Effective mass along ∇y from the ground state's density, in an orthorhombic lattice with space group P2₁2₁2

In the infinite continuum, H = −∇² + (∇²√ρ)/√ρ has ground state √ρ, where

ρ = 1 − 0.25 C₁ + 0.5 C₂ − 0.35 C₃ + 0.5 C₄
C₁ = cos z
C₂ = cos x sin z
C₃ = cos y sin z
C₄ = sin x sin y sin z

The coordinates are the phases of the reciprocal basis vectors, in which ∇² = ∂x² + 1.5∂y² + 0.5∂z². For small k along ∇y the lowest band is φ|k|². Bound φ = m/m*, which is also a mean-field condensate's superfluid fraction at this density.

Bounds are rounded outwards (lower ones down, upper ones up). Percentages come from the printed numbers.

For periodic u, the state √ρ exp(iκ(y + u)) has energy κ²J, where J = ⟨ρ|∇(y + u)|²⟩ is a mean over the cell. The best u is exact to order κ², so φ = min J/1.5. Subdividing the cell proves 0.1 ≤ ρ ≤ 1.9, so φ ≥ 0.1. By Cauchy–Schwarz, any conserved current also gives a lower bound. A uniform one gives φ ≥ 1/⟨1/ρ⟩ ≥ 0.77, and straight streamlines (Leggett) the mean of each line's harmonic mean, φ ≥ 0.92. At fixed y, ρ averages to 1, so no u(y) improves on φ ≤ 1.

Any u has a residual r = ∇·ρ∇(y + u), and correcting it would lower J by exactly ⟨r (−∇·ρ∇)⁻¹ r⟩. Replacing ρ there by its extremes puts the minimum between J − R/0.1 and J − R/1.9, where R = ⟨r (−∇²)⁻¹ r⟩. These 16 waves are needed, with −∇²f = tf:

wave | t | mean square
f₁ = sin y sin z | 2 | 1/4
f₂ = sin x cos y sin z | 3 | 1/8
f₃ = sin x | 1 | 1/2
f₄ = cos x sin y | 2.5 | 1/4
f₅ = sin x cos 2z | 3 | 1/4
f₆ = sin y sin 2z | 3.5 | 1/4
f₇ = sin x cos y sin 2z | 4.5 | 1/8
f₈ = cos x sin y cos 2z | 4.5 | 1/8
f₉ = sin 2x cos y | 5.5 | 1/4
f₁₀ = sin 2y | 6 | 1/2
f₁₁ = sin x cos 2y | 7 | 1/4
f₁₂ = sin 2x cos y cos 2z | 7.5 | 1/8
f₁₃ = sin 2y cos 2z | 8 | 1/4
f₁₄ = sin x cos 2y cos 2z | 9 | 1/8
f₁₅ = cos 2x sin 2y | 10 | 1/4
f₁₆ = cos 2x sin 2y cos 2z | 12 | 1/8

∇y·∇C₁ = 0, ∇y·∇C₂ = 0, ∇y·∇C₃ = −1.5 f₁ and ∇y·∇C₄ = 1.5 f₂. So u = 0 has r = 0.525 f₁ + 0.75 f₂ and R = 0.525²×(1/4)/2 + 0.75²×(1/8)/3 ≈ 0.05789, giving 0.614 ≤ φ ≤ 0.980, which gains nothing from below. Next vary u in f₁ and f₂.

−∇·(C₁∇f₁) = (5/4) f₆
−∇·(C₂∇f₁) = (3/4) f₄ − (5/4) f₈
−∇·(C₃∇f₁) = (3/4) f₁₀ − f₁₃
−∇·(C₄∇f₁) = −(1/4) f₅ − (3/4) f₁₁ + f₁₄
−∇·(C₁∇f₂) = (7/4) f₇
−∇·(C₂∇f₂) = (7/8) f₉ − (9/8) f₁₂
−∇·(C₃∇f₂) = (1/4) f₃ − (1/2) f₅ + f₁₁ − (5/4) f₁₄
−∇·(C₄∇f₂) = (3/8) f₁₀ − (1/2) f₁₃ − (5/8) f₁₅ + (3/4) f₁₆

With coefficients c₁ and c₂, J = 1.5 − 0.2625 c₁ − 0.1875 c₂ + 0.5 c₁² + 0.375 c₂². Near its minimum, u = 0.26 f₁ + 0.25 f₂ has J ≈ 1.4421 and
r = 0.005 f₁ + 0.021875 f₃ − 0.0975 f₄ − 0.01125 f₅ + 0.08125 f₆ + 0.109375 f₇ + 0.1625 f₈ − 0.109375 f₉ + 0.021375 f₁₀ + 0.185 f₁₁ + 0.140625 f₁₂ − 0.0285 f₁₃ − 0.239375 f₁₄ + 0.078125 f₁₅ − 0.09375 f₁₆.
Then R ≈ 0.00594 (its largest parts being 21% from f₁₁, 16% from f₄ and 13% from f₁₄), so 0.921 ≤ φ ≤ 0.960. The best u has the symmetry of ∇y·∇ρ, and all such waves up to a cutoff give:

symmetrized waves in u | J/1.5 ≤ | φ ≥ | φ ≤ | width/(1 − φ) | time
7 with t ≤ 3 | 0.961 | 0.926 | 0.959 | 74% | 0.5 ms
18 with t ≤ 6 | 0.959 | 0.937 | 0.958 | 47% | 0.5 ms
43 with t ≤ 10.5 | 0.9565 | 0.9518 | 0.9562 | 9.9% | 0.9 ms
97 with t ≤ 18.5 | 0.9559 | 0.9546 | 0.9559 | 2.9% | 1 ms
216 with t ≤ 31.5 | 0.95568 | 0.95541 | 0.95566 | 0.56% | 3 ms
476 with t ≤ 54 | 0.955626 | 0.955583 | 0.955624 | 0.092% | 11 ms

So 1.046436 ≤ m*/m ≤ 1.046482. Second order in ρ − 1 gives 1 − 0.05789/1.5, which is provably too high, by about 13% of 1 − φ. Along ∇x, φ lies in [0.9410, 0.9411], so that direction is heavier. Along ∇z, φ lies in [0.9281, 0.9282], so that direction is heavier.

Changing the modulation gives:

ρ | second order | certified φ
1 − 0.125 C₁ + 0.25 C₂ − 0.175 C₃ + 0.25 C₄ | 0.9904 | [0.9900, 0.9901]
1 + 0.5 C₂ − 0.35 C₃ + 0.5 C₄ | 0.9614 | [0.9565, 0.9567]
1 − 0.25 C₁ − 0.35 C₃ + 0.5 C₄ | 0.9614 | [0.9587, 0.9588]
1 − 0.25 C₁ + 0.5 C₂ + 0.5 C₄ | 0.9844 | [0.9829, 0.9830]
1 − 0.25 C₁ + 0.5 C₂ − 0.35 C₃ | 0.9770 | [0.9744, 0.9745]